Three proposed lower bounds for masses 1, 1 and 4 and charges −1, −1 and 12

In the 3D continuum (ħ = 1), three particles with masses 1, 1 and 4 and charges −1, −1 and 12 have
H = p₁²/2 + p₂²/2 + p₃²/8 + 1/r₁₂ − 12/r₁₃ − 12/r₂₃.
E is the bottom of the spectrum at zero total momentum, with no exchange symmetry imposed.
Test these claims.
(a) Give each attracted particle half of p₃²/8, for reduced masses 8/9 and 8/9, and drop the repulsion: E ≥ −(8/9)·12²/2 − (8/9)·12²/2.
(b) p₃² = (p₁ + p₂)² ≤ 2p₁² + 2p₂² decouples the particles, with masses 2/3 and 2/3. Dropping the repulsion, E ≥ −(2/3)·12²/2 − (2/3)·12²/2.
(c) With reduced masses the bare state is exp(−9.6r₁₃ − 9.6r₂₃), where ⟨r₁₂⟩ = 175/768. Bazley's projection gives E ≥ −115.2 + min(1/(175/768), 43.2).

Final and intermediate bounds are rounded outwards (lower ones down, upper ones up) unless marked otherwise, with their coefficients rounded in the safe direction. Gaps come from the printed bounds.

1. A trial state. Any state's mean energy bounds E from above. Put r₁₂ = x + y, r₁₃ = x + z, r₂₃ = y + z, with volume r₁₂r₁₃r₂₃ dx dy dz. For the weight exp(−αx − βy − γz), let Π = αβγ. In units of 1/Π³, the overlap (the integral of 1) is 2(α + β + γ)(αβ + αγ + βγ) − 4Π, and the integral of 1/r₁₂ is 2α²β² + (α + β + γ)Π. By parts, ψ = e^(−F) has ⟨p²⟩ = ⟨∇²F⟩/2. Between two exponentials with exponents a, b and a′, b′ at a particle, its p² gives (a + b)(a′ + b′) − (ab′ + a′b)(1 − cos θ), with θ the angle there, and the integral of 1 − cos θ₁ is 4α²(β + γ). Take ψ = φ + χ, with φ = exp(−r₁₂ − 10r₁₃ − 7r₂₃) and χ = exp(−r₁₂ − 7r₁₃ − 10r₂₃).
φ² has (α, β, γ) = (22, 16, 34), Π = 11968 and overlap 2·72·1644 − 4·11968 = 188864. 1/r₁₂ gives 2·352² + 861696 = 1109504, 1/r₁₃ gives 2·748² + 861696 = 1980704 and 1/r₂₃ gives 2·544² + 861696 = 1453568.
Then p₁² gives 1109504 + 10·1980704 = 20916544, p₂² gives 1109504 + 7·1453568 = 11284480 and p₃² gives 10·1980704 + 7·1453568 = 29982016. The kinetic energy is (1/2)·20916544 + (1/2)·11284480 + (1/8)·29982016 = 19848264 and the net attraction is −1109504 + 12·1980704 + 12·1453568 = 40101760.
φχ has (α, β, γ) = (19, 19, 34), Π = 12274 and overlap 2·72·1653 − 4·12274 = 188936. 1/r₁₂ gives 2·361² + 883728 = 1144370, 1/r₁₃ gives 2·646² + 883728 = 1718360 and 1/r₂₃ gives 2·646² + 883728 = 1718360. The three 1 − cos θ give 76532, 76532 and 175712.
Then p₁² gives 88·188936 − 17·76532 = 15325324, p₂² gives 88·188936 − 17·76532 = 15325324 and p₃² gives 289·188936 − 149·175712 = 28421416. The kinetic energy is (1/2)·15325324 + (1/2)·15325324 + (1/8)·28421416 = 18878001 and the net attraction is −1144370 + 12·1718360 + 12·1718360 = 40096270.
χ² mirrors φ², so φχ counts with the relative weight (352/361)³ ≈ 0.9270569. The sums are about 364018 for the norm, 37349200 for the kinetic energy and 77273300 for the attraction.
Multiplying the exponents by λ gives ⟨H⟩ ≤ 102.603λ² − 212.278λ. At λ ≈ 1.034, E ≤ −212.278²/(4·102.603) ≤ −109.79.

2. A bound that holds. Dropping p₃²/8 leaves the masses 1 and 1 around a fixed centre. Without 1/r₁₂ the ground state is exp(−12r₁₃ − 12r₂₃), at −72 − 72 = −144, and the next level is 54 higher. The bare ground state has ⟨r₁₂⟩ = 35/(16·12) = 35/192, so by Cauchy–Schwarz 1/r₁₂ is at least 1/(35/192) times its projector. That lifts this one state and leaves the next level where it is.
E ≥ −144 + min(1/(35/192), 54) = −4848/35 ≥ −138.52.

3. The claims.
(a) comes to −128, and is sound. The two atoms don't commute, but a sum of operators is at least the sum of their minima.
(b) comes to −96, and is false: the trial state lies at least 13.79 below it. That raises the kinetic energy, where a lower bound has to lower it.
(c) comes to about −110.81, which the bounds here don't decide. The argument fails. That state isn't an eigenfunction without repulsion. The term (1/4)p₁·p₂ takes both signs, and a correlated state can make it negative.

Result: −128 ≤ E ≤ −109.79. Relative to the trial state's total binding, 109.79, the gaps are 26.2% (Bazley) and 16.6% (claim (a)).